Bose–Hubbard model on the hexagonal close-packed lattice at filling 1/2

Each site of the infinite hexagonal close-packed lattice holds any number of bosons, n = b†b. A site has 6 in-plane bonds and 6 interlayer bonds.
H = −Σ_in-plane K_ij − ¼ Σ_interlayer K_ij + Σ u_i, with K_ij = b_i†b_j + h.c. and u = 30n(n − 1).
Bound e, the lowest energy per site at mean density ⟨n⟩ = 1/2.

Bounds and percentage ranges are rounded outwards (lower ends down, upper ends up). Gaps and other percentages come from the printed numbers.

Anderson's bound writes H as a sum of overlapping cluster Hamiltonians h, each at least its lowest level. Single bonds need no chemical potential here. Each h conserves N = Σ n, so small N can be diagonalized (levels at or near the minimum are rounded down, to certified floors). For the tail of large N, h is bounded by a sum of one-site floors, since ±K_ij ≤ n_i + n_j.
An in-plane bond has h = −K₁₂ + (2/15)(u₁ + u₂). On |1, 1⟩, |2, 0⟩ (symmetrized) it is [0, −2; −2, 8]. For N = 0…2 the lowest levels are 0, −1.0001, −0.472. For whole n the floor is 4n² − 5n ≥ 8n − 10 on each end, so h ≥ 8N − 20, which is at least 4 from N = 3 on.
An interlayer bond has 1/4 times the h of an in-plane bond.
So e ≥ 3 × (−1.0001) + 3 × (−0.2501) ≥ −3.751.

For the star of bonds around a site, let h be 0.51u + 0.54n at the centre, plus the mean of 0.4u + 0.4n − 3K over its 6 in-plane neighbours, plus the mean of 0.09u + 0.08n − 0.75K over its 6 interlayer neighbours. For N = 0…9 the lowest levels are 0, −0.983, −1.385, −1.604, −1.726, −1.794, −1.8256, −1.8256, −1.794, −1.727, and none is below −1.608 from there to N = 18. For whole n the floor is 15.3n² − 18.51n ≥ n − 4.21 on the centre, 2n² − (73/30)n ≥ n − 43/30 on each of 6 tips and 0.45n² − (337/600)n ≥ n − 397/300 on each of 6 tips, so h ≥ N − 20.75, which is at least −1.75 from N = 19 on. The stars add up to H with u replaced by u + 1.02n, so e ≥ −0.51 − 1.8256 ≥ −2.336.

Trial states bound e from above. The best Gutzwiller product of one-site states that was found has probabilities P(0), P(1), … ≈ 0.504, 0.492, 0.004, <0.001, … with |⟨b⟩| = 0.56. From its unrounded amplitudes, on-site energy 0.248 and hopping −2.367 give e ≤ −2.119. Products of clusters of 2 sites, holding 1/6 of the in-plane bonds, give −2.129. Those of 3 sites, holding 1/3 of the in-plane bonds, give −2.140. Those of 4 sites, holding 5/12 of the in-plane bonds, give −2.147.

In the table, a cluster's bonds first have equal weights within a class, each with its share of its ends. Then each u, n and bond gets its own weight. The chemical potential is optimized for every entry. Sectors up to the listed N are certified one by one, on symmetric states, which hold the lowest level by Perron–Frobenius. A 4-clique is four mutually bonded sites. Gaps from the reweighted bounds to −2.147 are relative to T = 2.39, the size of the hopping energy in the cluster product.
clusters | sites | N ≤ | states in the largest sector | e ≥ (equal) | e ≥ (reweighted) | gap | seconds
bonds | 2, 2 | 24 | 13 | −3.751 | −3.751 | 67% | 0.2
triangles | 3, 3, 3 | 5 | 12 | −2.772 | −2.772 | 26% | 0.1
4-cliques | 4 | 6 | 23 | −2.765 | −2.764 | 26% | 0.06
stars | 13 | 18 | 28468 | −2.337 | −2.336 | 7.9% | 14

For the stars, leaving the weights of n or of u unoptimized gives −2.337 or −2.336. With all weights free, also making equivalent sites agree on every P(n) up to n = 4 adds nothing visible. At the reweighted optimum (−2.336) the 13-site cluster has N = 6 and 7 with weights 0.50 and 0.50, and P(n) ≈ 0.504, 0.492, 0.004, <0.001, … on a site of degree 12, against 0.504, 0.492, 0.004, <0.001, … in the cluster product. Thus −2.336 ≤ e ≤ −2.147, and the Gutzwiller bound is too high by 1.1% to 9.1% of T.

With the hopping scaled by s, using reweighted 4-cliques:
s | e ≥ | Gutzwiller e ≤ | its largest |⟨b⟩|
1/4 | −0.644 | −0.483 | 0.52
1/2 | −1.322 | −0.997 | 0.53
3/4 | −2.030 | −1.542 | 0.55
5/4 | −3.521 | −2.725 | 0.58
3/2 | −4.297 | −3.361 | 0.59
2 | −5.898 | −4.714 | 0.61
As e is concave in s, the true hopping energy at s = 1 is at least (−5.898 + 2.147)/1 = −3.751 and at most (−2.147 + 0.644)/0.75 = −2.004.